Anticommutation bounds for the XYZ model on a centred tetrahedron

With Pauli matrices X, Y, Z on 5 sites, H is the sum of
XᵢXⱼ + 2YᵢYⱼ − 3ZᵢZⱼ on i–j = 1–2, 1–3, 1–4, 1–5, 2–3, 2–4, 2–5, 3–4, 3–5, 4–5
Bound its lowest eigenvalue E₀.

Bounds, including those on the stars' eigenvalues, are rounded outwards (lower ones down, upper ones up). Percentages come from the printed bounds.

The 30 terms alone give E₀ ≥ −10×1 − 10×2 − 10×3 = −60. If strings P anticommute in pairs, (Σ cP)² = Σ c². Split H into such groups, and add up their minima:
  X₁X₂ + 2Y₂Y₃ − 3Z₂Z₅ ≥ −√14
  2Y₁Y₂ − 3Z₂Z₃ + X₂X₅ ≥ −√14
  −3Z₁Z₂ + X₂X₃ + 2Y₂Y₄ ≥ −√14
  X₁X₃ − 3Z₃Z₄ + 2Y₃Y₅ ≥ −√14
  2Y₁Y₃ − 3Z₁Z₄ + X₃X₄ ≥ −√14
  −3Z₁Z₃ + 2Y₁Y₅ + X₃X₅ ≥ −√14
  X₁X₄ − 3Z₂Z₄ + 2Y₄Y₅ ≥ −√14
  2Y₁Y₄ − 3Z₁Z₅ + X₄X₅ ≥ −√14
  X₁X₅ + 2Y₂Y₅ − 3Z₃Z₅ ≥ −√14
  X₂X₄ + 2Y₃Y₄ − 3Z₄Z₅ ≥ −√14
So E₀ ≥ −10×√14 ≥ −37.417.

Or split H into stars, each with half of each of one site's bonds. Their lowest eigenvalues are at least −6.15 for {1…5}, so E₀ ≥ −30.75.

From above, take a stabilizer state with Z₁Z₂ = Z₁Z₃ = Z₁Z₄ = Z₁Z₅ = +1. Then Z₂Z₃ = Z₁Z₂·Z₁Z₃ = +1, Z₂Z₄ = Z₁Z₂·Z₁Z₄ = +1, Z₂Z₅ = Z₁Z₂·Z₁Z₅ = +1, Z₃Z₄ = Z₁Z₃·Z₁Z₄ = +1, Z₃Z₅ = Z₁Z₃·Z₁Z₅ = +1 and Z₄Z₅ = Z₁Z₄·Z₁Z₅ = +1. The other 20 terms average 0, as each anticommutes with one of these (X₁X₂ with Z₁Z₃, Y₁Y₂ with Z₁Z₃, X₁X₃ with Z₁Z₂, Y₁Y₃ with Z₁Z₂, X₁X₄ with Z₁Z₂, Y₁Y₄ with Z₁Z₂, X₁X₅ with Z₁Z₂, Y₁Y₅ with Z₁Z₂, …). So E₀ ≤ −10×3 = −30.

Diagonalization certifies −30.18626 ≤ E₀ ≤ −30.18625. Relative to that upper bound, the groups are 24% off, the stars 1.9% and the stabilizer state 0.62%. A moment bound minimizes ⟨H⟩ requiring only ⟨O†O⟩ ≥ 0, for O in the span of 1 and:
  the 15 single Paulis (3 moments after symmetry): E₀ ≥ −37.501, 24% off
  the 30 terms, knowing only which anticommute (Lovász): E₀ ≥ −37.417, 24% off
  the terms, with their true products (9 moments): E₀ ≥ −30.309, 0.41% off
  + all strings on a site or bond (9 moments): E₀ ≥ −30.231, 0.15% off
  + products of touching terms (9 moments, 0.1 s): E₀ ≥ −30.1863, <0.001% off
  + products of any two terms (9 moments, 0.7 s): E₀ ≥ −30.1863, <0.001% off

Uncertified means of each type of term:
term | Lovász | last relaxation | a ground state
XX | −0.267 | 0.040 | 0.040
YY | −0.535 | −0.035 | −0.035
ZZ | 0.802 | 0.996 | 0.996